Rabi model with a Stark term and a Kerr term: fifth level of a sector

A doublet (σz = ±1, σ₊ = σ₋† = |↑⟩⟨↓|) couples to an untruncated oscillator a. In units of a's quantum,
H = a†a + 0.1σz − 0.25σz a†a + 0.02a†²a² + 1.5(a + a†)(σ₊ + σ₋).
Enclose the fifth-lowest eigenvalue E among the states that H connects to |0,↓⟩ (no quanta).

Bounds are rounded outwards (lower ones down, upper ones up). Gaps come from the printed numbers.

aσ₊ annihilates |0,↓⟩, and a†σ₊ and a†σ₋ alternately generate |0,↓⟩, |1,↑⟩, |2,↓⟩, |3,↑⟩, |4,↓⟩, …. In this chain d(n) = ⟨n|H|n⟩ and β(n) = ⟨n−1|H|n⟩², counting sites from 0.
|2j,↓⟩: d(2j) = 2j − 0.1 + 0.25(2j) + 0.02(2j)(2j−1) = 0.08j² + 2.46j − 0.1, β(2j) = 2.25(2j).
|2j+1,↑⟩: d(2j+1) = (2j+1) + 0.1 − 0.25(2j+1) + 0.02(2j+1)(2j) = 0.08j² + 1.54j + 0.85, β(2j+1) = 2.25(2j+1).
Thus d = −0.1, 0.85, 2.44, 2.47, 5.14, 4.25, 8, 6.19, … and β = 0, 2.25, 4.5, 6.75, 9, 11.25, 13.5, 15.75, ….

For any weight q > 0, a link can lower the energy by at most qψ(n)² + (β/q)ψ(n−1)², by a completed square. So H ≥ diag R, with R(n) = d(n) − q(n) − β(n+1)/q(n+1) and q(0) = 0. For the tail, q(2j) = 0.625(2j) and q(2j+1) = 0.4(2j+1) give
R(2j) = 0.08j² + 2.46j − 0.1 − 0.625(2j) − 5.625 = 0.08j² + 1.21j − 5.725,
R(2j+1) = 0.08j² + 1.54j + 0.85 − 0.4(2j+1) − 3.6 = 0.08j² + 0.74j − 3.15.
Beyond site 16, R(n) ≥ R(17) = 7.89 ≥ x = 2.279, so there the pivots of H − x, eliminated inwards by p(n) = d(n) − x − β(n+1)/p(n+1), are at least q(n). From q(17) = 6.8, rounding down:
p(16): 22.421 − 38.25/6.8 → 16.796
p(15): 13.271 − 36/16.796 → 11.127
p(14): 18.761 − 33.75/11.127 → 15.727
p(13): 10.691 − 31.5/15.727 → 8.688
p(12): 15.261 − 29.25/8.688 → 11.894
p(11): 8.271 − 27/11.894 → 6
p(10): 11.921 − 24.75/6 → 7.796
p(9): 6.011 − 22.5/7.796 → 3.124
p(8): 8.741 − 20.25/3.124 → 2.258
p(7): 3.911 − 18/2.258 → −4.061
p(6): 5.721 + 15.75/4.061 → 9.599
p(5): 1.971 − 13.5/9.599 → 0.564
p(4): 2.861 − 11.25/0.564 → −17.086
p(3): 0.191 + 9/17.086 → 0.717
p(2): 0.161 − 6.75/0.717 → −9.254
p(1): −1.429 + 4.5/9.254 → −0.943
p(0): −2.379 + 2.25/0.943 → 0.007
With four negative pivots, Sylvester's law of inertia allows at most four levels below x, so E ≥ 2.279.

Cutting the chain after site 16 can only raise each level (Ritz). At x = 2.281, rounding up:
p(16): 22.419 → 22.419
p(15): 13.269 − 36/22.419 → 11.664
p(14): 18.759 − 33.75/11.664 → 15.866
p(13): 10.689 − 31.5/15.866 → 8.704
p(12): 15.259 − 29.25/8.704 → 11.899
p(11): 8.269 − 27/11.899 → 6
p(10): 11.919 − 24.75/6 → 7.794
p(9): 6.009 − 22.5/7.794 → 3.123
p(8): 8.739 − 20.25/3.123 → 2.255
p(7): 3.909 − 18/2.255 → −4.073
p(6): 5.719 + 15.75/4.073 → 9.586
p(5): 1.969 − 13.5/9.586 → 0.561
p(4): 2.859 − 11.25/0.561 → −17.194
p(3): 0.189 + 9/17.194 → 0.713
p(2): 0.159 − 6.75/0.713 → −9.308
p(1): −1.431 + 4.5/9.308 → −0.947
p(0): −2.381 + 2.25/0.947 → −0.005
Five are negative, so E < 2.281.

Likewise, with more digits and enough sites to converge, for levels 1 to 6:
level | uncoupled | lower | upper
1 | −0.1 | −2.1994 | −2.1993
2 | 0.85 | −1.1190 | −1.1189
3 | 2.44 | 0.0474 | 0.0475
4 | 2.47 | 1.2694 | 1.2695
5 | 4.25 | 2.2801 | 2.2802
6 | 5.14 | 3.6954 | 3.6955
Levels 4 and 5 stay at least 1.01 apart.

Levels 4 to 6 have the mean spacing D ≈ 1.21. Each row is a separate certificate, whose pivots keep more digits than the worked ones.
last site kept | lower (pivots) | upper (chain cut there) | gap/D | time
4 | −1.38 (tail) | 7.62 | 7.4 | 4 ms
6 | −0.21 (tail) | 4.86 | 4.2 | 4 ms
9 | 2.14 | 2.65 | 0.42 | 4 ms
12 | 2.255 | 2.299 | 0.036 | 5 ms
15 | 2.27993 | 2.28031 | 3.1e-4 | 4 ms
19 | 2.280152113 | 2.280152178 | 5.4e-8 | 5 ms
(tail): set by the least R further out.

The uncertified eigenvector's largest weights are 21% on |1,↑⟩, 16% on |9,↑⟩ and 16% on |5,↑⟩, with ⟨a†a⟩ ≈ 4.99 and ⟨σz⟩ ≈ 0.469.